A spin-8 Bose gas with collision energies 4, 6, 0, 9, 7, 1, 1, 1, 6: bounds for all particle numbers

N bosons of spin f = 8 share one spatial mode, so each has 17 states. With n_F the number of pairs of total spin F = 0, 2, 4, 6, 8, 10, 12, 14, 16,
H = 4 n₀ + 6 n₂ + 9 n₆ + 7 n₈ + n₁₀ + n₁₂ + n₁₄ + 6 n₁₆.
Bound the ground-state energy E_N for every N, and the energy per pair e = lim 2E_N/N².

Bounds are rounded outwards (lower ones down, upper ones up), and the certificate's constant and x_F terms down. Gaps and percentages come from the printed numbers, and pair fractions are rounded to sum to 1.

The energy per pair is linear in the fractions x_F of pairs with each F, and any condensate bounds it from above. In one Zeeman state the x_F are squared Clebsch–Gordan coefficients, and the energies are about 6 for |8⟩, 3.581 for |7⟩, 3.002 for |6⟩, 2.730 for |5⟩, 3.934 for |4⟩, 4.696 for |3⟩, 3.670 for |2⟩, 4.070 for |1⟩ and 4.012 for |0⟩. The lowest has x = (0, 0, 0, 0, 0, 286/1035, 364/2001, 91/465, 2800/8091). Among all superpositions of two Zeeman states, the following have the two lowest interior minima. The state √p |5⟩ + √(1 − p) |−2⟩ has at most 2.7304 p² + 3.6697 (1 − p)² + 3.3207 p(1 − p), which is at most 2.359 at p = 0.653. The state √p |7⟩ + √(1 − p) |2⟩ has at most (111/31) p² + 3.6697 (1 − p)² + 2.7614 p(1 − p), which is at most 2.503 at p = 0.51. Varying all 17 amplitudes gives e ≤ 2.112, with x ≈ (0.00943, 0.00300, 0.15594, 0.02225, 0.05037, 0.25965, 0.11748, 0.23319, 0.14869).

For k = 1, …, 16, the rank-k multipole's square, N + 2 Σ R_k(F) n_F with the 6j symbol R_k(F) = 17{8 8 F; 8 8 k}, isn't negative. So G_k = Σ R_k(F) x_F ≥ −1/(N − 1), which tends to 0. Minimizing over the x_F under such conditions bounds e from below. Start from e ≥ 0 at x₄ = 1, and each time impose the violated one that gains most. Only the closest runners-up are named, and bounds come from the unrounded minima.
1. G₁₄ ≈ x₀ − 0.182 x₂ − 0.2851 x₄ + 0.3483 x₆ + 0.2886 x₈ + 0.0667 x₁₀ + 0.0055 x₁₂ + 0.0001 x₁₄ + 5×10⁻⁷ x₁₆ is −0.285 there. Imposing G₁₄ ≥ 0 gives e ≥ 0.810, at x₄ ≈ 0.1896 and x₁₀ ≈ 0.8104. In its place, G₁ (which was −0.86) would give 0.652, G₁₁ (which was −0.37) would give 0.596 and G₆ (which was −0.42) would give 0.548.
2. G₁ = (−72 x₀ − 69 x₂ − 62 x₄ − 51 x₆ − 36 x₈ − 17 x₁₀ + 6 x₁₂ + 33 x₁₄ + 64 x₁₆)/72 is −0.355 there. Imposing G₁ ≥ 0 gives e ≥ 0.892, at x₄ ≈ 0.107, x₁₀ ≈ 0.457 and x₁₄ ≈ 0.436. In its place, G₅ (which was −0.22) would give 0.888, G₉ (which was −0.24) would give 0.887 and G₆ (which was −0.16) would give 0.868.
3. G₃ = (−1596 x₀ − 1211 x₂ − 469 x₄ + 301 x₆ + 714 x₈ + 505 x₁₀ − 231 x₁₂ − 735 x₁₄ + 784 x₁₆)/1596 is −0.088 there. Imposing G₃ ≥ 0 gives e ≥ 0.960, at x₄ ≈ 0.040, x₁₀ ≈ 0.584 and x₁₄ ≈ 0.376. In its place, G₂ (which was −0.21) would give 0.936.
4. G₂ = (2280 x₀ + 1999 x₂ + 1390 x₄ + 565 x₆ − 300 x₈ − 965 x₁₀ − 1126 x₁₂ − 415 x₁₄ + 1600 x₁₆)/2280 is −0.291 there. Imposing G₂ ≥ 0 gives e ≥ 1.607, at x₀ ≈ 0.020, x₄ ≈ 0.163, x₁₀ ≈ 0.397, x₁₄ ≈ 0.278 and x₁₆ ≈ 0.142. In its place, G₅ (which was −0.15) would give 1.006.
5. G₉ = (−17480 x₀ + 5175 x₂ + 690 x₄ − 3915 x₆ + 5084 x₈ − 5309 x₁₀ + 5110 x₁₂ + 2761 x₁₄ + 64 x₁₆)/17480 is −0.0897 there. Imposing G₉ ≥ 0 gives e ≥ 1.825, at x₀ ≈ 0.030, x₄ ≈ 0.167, x₁₀ ≈ 0.244, x₁₂ ≈ 0.275, x₁₄ ≈ 0.103 and x₁₆ ≈ 0.181. In its place, G₅ (which was −0.058) would give 1.741.
6. G₆ = (136344 x₀ + 33787 x₂ − 57638 x₄ − 14231 x₆ + 48156 x₈ − 12701 x₁₀ − 29146 x₁₂ + 47489 x₁₄ + 10816 x₁₆)/136344 is −0.0719 there. Imposing G₆ ≥ 0 gives e ≥ 1.957, at x₀ ≈ 0.014, x₄ ≈ 0.167, x₈ ≈ 0.054, x₁₀ ≈ 0.266, x₁₂ ≈ 0.125, x₁₄ ≈ 0.222 and x₁₆ ≈ 0.152.
All 16 now hold. As Σ x_F = 1,
4 x₀ + 6 x₂ + 9 x₆ + 7 x₈ + x₁₀ + x₁₂ + x₁₄ + 6 x₁₆ ≥ 1.9564 + 6.011 G₁₄ + 0.08345 G₁ + 3.995 G₃ + 2.629 G₂ + 4.345 G₉ + 1.827 G₆ + 4.2048 x₂ + 4.7679 x₆,
so for every N, 1.9564 N(N − 1) − 18.89045 N ≤ 2E_N ≤ 2.112 N(N − 1). This certificate is rounded. The unrounded one, which isn't printed, proves the stronger 1.957.

Unrounded, the best condensate has, for k ≤ 8, G₁ ≈ 0, G₂ ≈ 2.9×10⁻⁷, G₃ ≈ 0, G₄ ≈ 0.059, G₅ ≈ 0.019, G₆ ≈ 0.0034, G₇ ≈ 0.19, G₈ ≈ 0.045. With its energy rounded up to 2.112, the excess of 0.1556 over 1.9564 comes from the certificate's terms (multiplier times value in the unrounded state), led by 4.7679·0.0222 for x₆ (68%), 6.011·0.00471 for G₁₄ (18%), 4.2048·0.00300 for x₂ (8%) and 1.827·0.00344 for G₆ (4%). The other 2% is rounding and smaller terms.

Any q of the bosons have at least the q-particle ground energy, so that energy per pair also bounds e. It can be taken for the plain H, or after subtracting the best multiples of the G_k.
q | levels | e ≥, plain | e ≥, with G_k | gap | time
2 | 9 | 0.000 | 1.957 | 11% | 2 ms
3 | 41 | 0.823 | 1.957 | 11% | 0.3 s
4 | 177 | 1.180 | 1.957 | 11% | 2 s
Gaps are shares of 181/51 − 2.112, the gain over the mean pair energy. So 1.957 ≤ e ≤ 2.112, with the lower bound from the unrounded certificate. With the energy capped at that upper bound, the linear program proves that the optimal condensate has x₀ ≤ 0.036 and a spin per boson, √(72 G₁), of at most 4.25.

At finite N, the bounds on E_N are:
N | ≥ (same certificate) | ≥ (linear program at this N) | ≤ (diagonalization) | ≤ (condensate)
4 | −26.1 | 2.5 | 7.1 | 12.7
5 | −27.7 | 5.5 | 13.8 | 21.2
6 | −27.4 | 9.5 | 22.6 | 31.7
8 | −20.8 | 20.4 | 46.1 | 59.2